Binary alloy on the honeycomb lattice, with V₁, V₂, V₃ and V₅

The infinite honeycomb lattice consists of the integer points (x, y) with x − y not divisible by 3, with metric R² = x² + xy + y². Each site has an occupation n = 0 or 1, and H = Σ V nᵢnⱼ, counting each pair once, with couplings labelled by symmetry class. A solute atom has n = 1, and a host atom n = 0.

class | R² | example | pairs per site
1 | 1 | (1,0) to (0,1) | 3/2
2 | 3 | (2,0) to (0,1) | 3
3 | 4 | (−1,0) to (1,0) | 3/2
5 | 9 | (−2,0) to (1,0) | 3

Bound the least energy per site E₀ at each concentration θ from 0 to 1/2, for (V₁, V₂, V₃, V₅) = (3, 1, −2, 1), (−5, 2, 1, −1), (−4, 4, 3, −1), (20, 10, 7, −1), (12, 2, −4, 3), (−3, 2, 2, 2), (10, 6, 5, 1), (5, 1, −1, −1) and (8, 4, 4, 1).

With spatial averages θ = ⟨n⟩ and P = ⟨nᵢnⱼ⟩, the energy per site is E = (3/2)V₁P₁ + 3V₂P₂ + (3/2)V₃P₃ + 3V₅P₅. An inequality that holds in every state of a small cluster can be averaged over all the cluster's symmetry images. That makes it a linear constraint on these moments in any configuration, periodic or not. Below, a, b, c, … are the values on a cluster's sites, in order, and brackets give the classes of their pairs. Coexisting domains of two structures attain the chord between their points (θ, E). Kanamori's method proves a chord to be E₀ by writing E minus the chord as a sum of nonnegative terms.

For (3, 1, −2, 1), E = (9/2)P₁ + 3P₂ − 3P₃ + 3P₅. A search of periodic cells suggests these structures, with moments (θ, P₁, P₂, P₃, P₅):
I: the pure host; (0, 0, 0, 0, 0); E = 0
II: solute atoms only at (0,1), (2,1), with periods (2,2), (−2,4) (8-site 2×2 cell); (1/4, 0, 0, 1/4, 0); E = −3/4
III: solute atoms only where x + y ≡ 0 mod 2 (4-site cell); (1/2, 1/6, 1/6, 1/2, 1/6); E = 1/4

On the right triangle a (−1,0), b (1,0), c (0,1) [bc in class 1; ac in 2; ab in 3], the integer N = b+c−a has ⟨N⟩ = θ and ⟨N²⟩ = 3θ + 2P₁ − 2P₂ − 2P₃, so N(N−1) ≥ 0 gives L₁ = θ + P₁ − P₂ − P₃ ≥ 0.
Chord I–II is exact, as E + 3θ = 3L₁ + (3/2)P₁ + 6P₂ + 3P₅ ≥ 0.
On the straight row a (−1,0), b (1,0), c (2,0) [bc in 1; ab in 3; ac in 5], (b+c−a)(b+c−a−1) ≥ 0 gives L₂ = θ + P₁ − P₃ − P₅ ≥ 0.
On the centred triangle a (−1,0), b (2,0), c (0,1), d (−1,3) [ac, bc, cd in 2; ab, ad, bd in 5], N = a+b+c+d has ⟨N⟩ = 4θ and ⟨N²⟩ = 4θ + 6P₂ + 6P₅, so (N−1)(N−2) ≥ 0 gives L₃ = 1 − 4θ + 3P₂ + 3P₅ ≥ 0.
On the centred triangle a (1,−1), b (1,0), c (2,0), d (0,1) [ab, bc, bd in 1; ac, ad, cd in 2], N = a+b+c+d has ⟨N⟩ = 4θ and ⟨N²⟩ = 4θ + 6P₁ + 6P₂, so (N−1)(N−2) ≥ 0 gives L₄ = 1 − 4θ + 3P₁ + 3P₂ ≥ 0.
Chord II–III is exact, as E − (4θ − 7/4) = (9/4)L₁ + (3/4)L₂ + (5/4)L₃ + (1/2)L₄ ≥ 0.

The formation energies E − (15/2)θ are −21/8 (II) and −7/2 (III). A linear program at fixed θ also bounds E₀, starting from the range that the one-site moment leaves each term alone (Fréchet's inequalities). The table gives its bound at the θ of II and III as larger clusters are admitted, and the worst gap there, relative to the 13/8 by which III beats a random arrangement with the same θ, which has E = 15/8.

θ | 1/4 | 1/2 | gap
each term alone (Fréchet) | −3/4 | −3/2 | 108%
plus L on ≤ 3 sites | −3/4 | −3/2 | 108%
plus L on ≤ 4 sites | −3/4 | 1/4 | 0

For (−5, 2, 1, −1), E = −(15/2)P₁ + 6P₂ + (3/2)P₃ − 3P₅. The candidates are:
I: θ = 0, E = 0
IV: solute atoms only where y ≡ 0 mod 3 (6-site √3×√3 cell); (1/3, 1/9, 0, 1/9, 1/3); E = −5/3
V: solute atoms only where y ≡ 0, 1 mod 4 (8-site cell); (1/2, 1/3, 1/6, 1/6, 1/3); E = −9/4

On the sites of L₂, (a+b−c)(a+b−c−1) ≥ 0 gives L₅ = θ − P₁ + P₃ − P₅ ≥ 0.
On the sites of L₄, N = a−b+c+d has ⟨N⟩ = 2θ and ⟨N²⟩ = 4θ − 6P₁ + 6P₂, so N(N−1) ≥ 0 gives L₆ = θ − 3P₁ + 3P₂ ≥ 0.
Chord I–IV is exact, as E + 5θ = (3/4)L₂ + (9/4)L₅ + 2L₆ ≥ 0.
On (2,0), (0,1), (1,2) [all pairs in class 2], (a+b+c−1)(a+b+c−2) ≥ 0 gives L₇ = 1 − 3θ + 3P₂ ≥ 0.
On a (1,0), b (2,0), c (0,1), d (2,1), e (0,2) [ab, ac, bd, ce in 1; ad, ae, bc, de in 2; be, cd in 3], N = a−b−c+d+e has ⟨N⟩ = θ and ⟨N²⟩ = 5θ − 8P₁ + 8P₂ − 4P₃, so N(N−1) ≥ 0 gives L₈ = θ − 2P₁ + 2P₂ − P₃ ≥ 0.
Chord IV–V is exact, as E − (−(7/2)θ − 1/2) = 3L₅ + (1/2)L₆ + (1/2)L₇ + (3/2)L₈ ≥ 0.
The formation energies E + 3θ are −2/3 (IV) and −3/4 (V). At θ = 1/2 the linear program's bound, with Fréchet's inequalities always kept, drops from −9/4 to −13/4 without L₅, −7/3 without L₆, −19/8 without L₇ and −5/2 without L₈. No other single L matters there.

For (−4, 4, 3, −1), E = −6P₁ + 12P₂ + (9/2)P₃ − 3P₅. The candidates are:
I: θ = 0, E = 0
VI: solute atoms only where 7x − y ≡ 1, 2, 5, 22 mod 24 (16-site cell); (1/4, 1/12, 0, 0, 1/6); E = −1
IV: θ = 1/3, E = −7/6
VII: solute atoms only where x − y ≡ 1, 2 mod 6 (4-site cell); (1/2, 1/3, 1/6, 0, 1/6); E = −1/2

Chord I–VI is exact, as E + 4θ = 3L₅ + L₆ + 9P₂ + (3/2)P₃ ≥ 0.
On the regular hexagon a (1,0), b (2,0), c (0,1), d (2,1), e (0,2), f (1,2) [ab, ac, bd, ce, df, ef in 1; ad, ae, bc, bf, cf, de in 2; af, be, cd in 3], N = a+b+c+d+e+f has ⟨N⟩ = 6θ and ⟨N²⟩ = 6θ + 12P₁ + 12P₂ + 6P₃, so (N−1)(N−2) ≥ 0 gives L₉ = 1 − 6θ + 6P₁ + 6P₂ + 3P₃ ≥ 0.
Chord VI–IV is exact, as E − (−2θ − 1/2) = 3L₅ + 2L₆ + (1/2)L₉ + 3P₂ ≥ 0.
On the rhombus a (1,−1), b (−1,0), c (2,0), d (0,1) [ab, ac, ad, bd, cd in 2; bc in 5], N = a+b+c+d has ⟨N⟩ = 4θ and ⟨N²⟩ = 4θ + 10P₂ + 2P₅, so (N−1)(N−2) ≥ 0 gives L₁₀ = 1 − 4θ + 5P₂ + P₅ ≥ 0.
Chord IV–VII is exact, as E − (4θ − 5/2) = (9/2)L₅ + (1/2)L₆ + L₇ + (3/2)L₁₀ ≥ 0.
The formation energies E − (15/2)θ are −23/8 (VI), −11/3 (IV) and −17/4 (VII). At θ = 1/2 the linear program's bound drops from −1/2 to −3/2 without L₅, −7/12 without L₆ and −13/20 without L₇. No other single L matters there.

For (20, 10, 7, −1), E = 30P₁ + 30P₂ + (21/2)P₃ − 3P₅. The candidates are:
I: θ = 0, E = 0
VIII: solute atoms only at (0,1), with periods (3,0), (0,3) (6-site √3×√3 cell); (1/6, 0, 0, 0, 1/6); E = −1/2
IV: θ = 1/3, E = 7/2
IX: solute atoms only at (0,1), (0,2), (1,2), with periods (3,0), (0,3) (6-site √3×√3 cell); (1/2, 2/9, 1/6, 2/9, 1/2); E = 25/2

Chord I–VIII is exact, as E + 3θ = 3L₂ + 27P₁ + 30P₂ + (27/2)P₃ ≥ 0.
Chord VIII–IV is exact, as E − (24θ − 9/2) = 3L₂ + (9/2)L₉ + 3P₂ ≥ 0.
On the sites of L₉, N = a+b+c+d+e+f has ⟨N⟩ = 6θ and ⟨N²⟩ = 6θ + 12P₁ + 12P₂ + 6P₃, so (N−2)(N−3) ≥ 0 gives L₁₁ = 1 − 4θ + 2P₁ + 2P₂ + P₃ ≥ 0.
Chord IV–IX is exact, as E − (54θ − 29/2) = 3L₂ + L₇ + (27/2)L₁₁ ≥ 0.
The formation energies E − (135/2)θ are −47/4 (VIII), −19 (IV) and −85/4 (IX). At θ = 1/2 the linear program's bound drops from 25/2 to 12 without L₂, 99/8 without L₇ and 17/2 without L₁₁. No other single L matters there.

For (12, 2, −4, 3), E = 18P₁ + 6P₂ − 6P₃ + 9P₅. The candidates are:
I: θ = 0, E = 0
II: θ = 1/4, E = −3/2
X: solute atoms only at (0,−1), (5,0), (0,1), (2,1), (1,3), (1,5), with periods (3,3), (−3,6) (18-site 3×3 cell); (1/3, 0, 1/9, 2/9, 0); E = −2/3
III: θ = 1/2, E = 5/2

Chord I–II is exact, as E + 6θ = 6L₁ + 12P₁ + 12P₂ + 9P₅ ≥ 0.
Chord II–X is exact, as E − (10θ − 4) = 6L₁ + 3L₃ + L₄ + 9P₁ ≥ 0.
On (0,1), (3,1), (0,4) [all pairs in class 5], (a+b+c−1)(a+b+c−2) ≥ 0 gives L₁₂ = 1 − 3θ + 3P₅ ≥ 0.
Chord X–III is exact, as E − (19θ − 7) = 6L₁ + 4L₄ + 3L₁₂ ≥ 0.
The formation energies E − 27θ are −33/4 (II), −29/3 (X) and −11 (III). At θ = 1/2 the linear program's bound drops from 5/2 to 3/2 without L₁, 11/6 without L₄ and 5/3 without L₁₂. No other single L matters there.

For (−3, 2, 2, 2), E = −(9/2)P₁ + 6P₂ + 3P₃ + 6P₅. The candidates are:
I: θ = 0, E = 0
XI: solute atoms only at (0,1), (0,2), with periods (2,2), (−2,4) (8-site 2×2 cell); (1/4, 1/12, 0, 0, 0); E = −3/8
XII: solute atoms only where x − y ≡ 1, 2 mod 9 (6-site cell); (1/3, 2/9, 1/9, 0, 0); E = −1/3
VII: θ = 1/2, E = 1/2

Chord I–XI is exact, as E + (3/2)θ = (3/2)L₆ + (3/2)P₂ + 3P₃ + 6P₅ ≥ 0.
Chord XI–XII is exact, as E − ((1/2)θ − 1/2) = (1/2)L₃ + (3/2)L₆ + 3P₃ + (9/2)P₅ ≥ 0.
Chord XII–VII is exact, as E − (5θ − 2) = (1/2)L₃ + (3/2)L₆ + (3/2)L₁₂ + 3P₃ ≥ 0.
The formation energies E − (21/2)θ are −3 (XI), −23/6 (XII) and −19/4 (VII). At θ = 1/2 the linear program's bound drops from 1/2 to 5/12 without L₆ and −1/4 without L₁₂. No other single L matters there.

For (10, 6, 5, 1), E = 15P₁ + 18P₂ + (15/2)P₃ + 3P₅. The candidates are:
I: θ = 0, E = 0
XIII: solute atoms only where 4x − y ≡ 1, 8 mod 18 (12-site cell); (1/6, 0, 0, 0, 0); E = 0
XI: θ = 1/4, E = 5/4
XIV: solute atoms only where x − y ≡ 1, 5 mod 9 (6-site cell); (1/3, 0, 1/9, 1/9, 0); E = 17/6
VII: θ = 1/2, E = 17/2

Chord I–XIII is exact, as E = 15P₁ + 18P₂ + (15/2)P₃ + 3P₅ ≥ 0.
Chord XIII–XI is exact, as E − (15θ − 5/2) = (5/2)L₉ + 3P₂ + 3P₅ ≥ 0.
Chord XI–XIV is exact, as E − (19θ − 7/2) = L₃ + (5/2)L₉ ≥ 0.
Chord XIV–VII is exact, as E − (34θ − 17/2) = L₃ + (15/2)L₁₁ ≥ 0.
The formation energies E − (87/2)θ are −29/4 (XIII), −77/8 (XI), −35/3 (XIV) and −53/4 (VII). At θ = 1/2 the linear program's bound drops from 17/2 to 6 without L₁₁. No other single L matters there.

For (5, 1, −1, −1), E = (15/2)P₁ + 3P₂ − (3/2)P₃ − 3P₅. The candidates are:
I: θ = 0, E = 0
VIII: θ = 1/6, E = −1/2
XV: solute atoms only at (2,0), (0,1), with periods (3,0), (0,3) (6-site √3×√3 cell); (1/3, 0, 1/6, 0, 1/3); E = −1/2
XVI: solute atoms only where x − y ≡ 1 mod 3 (2-site cell); (1/2, 0, 1/2, 0, 1/2); E = 0

Chord I–VIII is exact, as E + 3θ = 3L₂ + (9/2)P₁ + 3P₂ + (3/2)P₃ ≥ 0.
Chord VIII–XV is exact, as E + 1/2 = 3L₂ + (1/2)L₉ + (3/2)P₁ ≥ 0.
Chord XV–XVI is exact, as E − (3θ − 3/2) = 3L₂ + (3/2)L₁₁ + (3/2)P₁ ≥ 0.
The formation energies E − 6θ are −3/2 (VIII), −5/2 (XV) and −3 (XVI). At θ = 1/2 the linear program's bound drops from 0 to −5/8 without L₂ and −1/2 without L₁₁. No other single L matters there.

For (8, 4, 4, 1), E = 12P₁ + 12P₂ + 6P₃ + 3P₅. The candidates are:
I: θ = 0, E = 0
XIII: θ = 1/6, E = 0
XIV: θ = 1/3, E = 2
VII: θ = 1/2, E = 13/2

Chord I–XIII is exact, as E = 12P₁ + 12P₂ + 6P₃ + 3P₅ ≥ 0.
Chord XIII–XIV is exact, as E − (12θ − 2) = 2L₉ + 3P₅ ≥ 0.
Chord XIV–VII is exact, as E − (27θ − 7) = 6L₁₁ + L₁₂ ≥ 0.
The formation energies E − 33θ are −11/2 (XIII), −9 (XIV) and −10 (VII). At θ = 1/2 the linear program's bound drops from 13/2 to 9/2 without L₁₁ and 6 without L₁₂. No other single L matters there.

The searches whose results were kept took 0.02 s, with candidate clusters and inequalities already listed.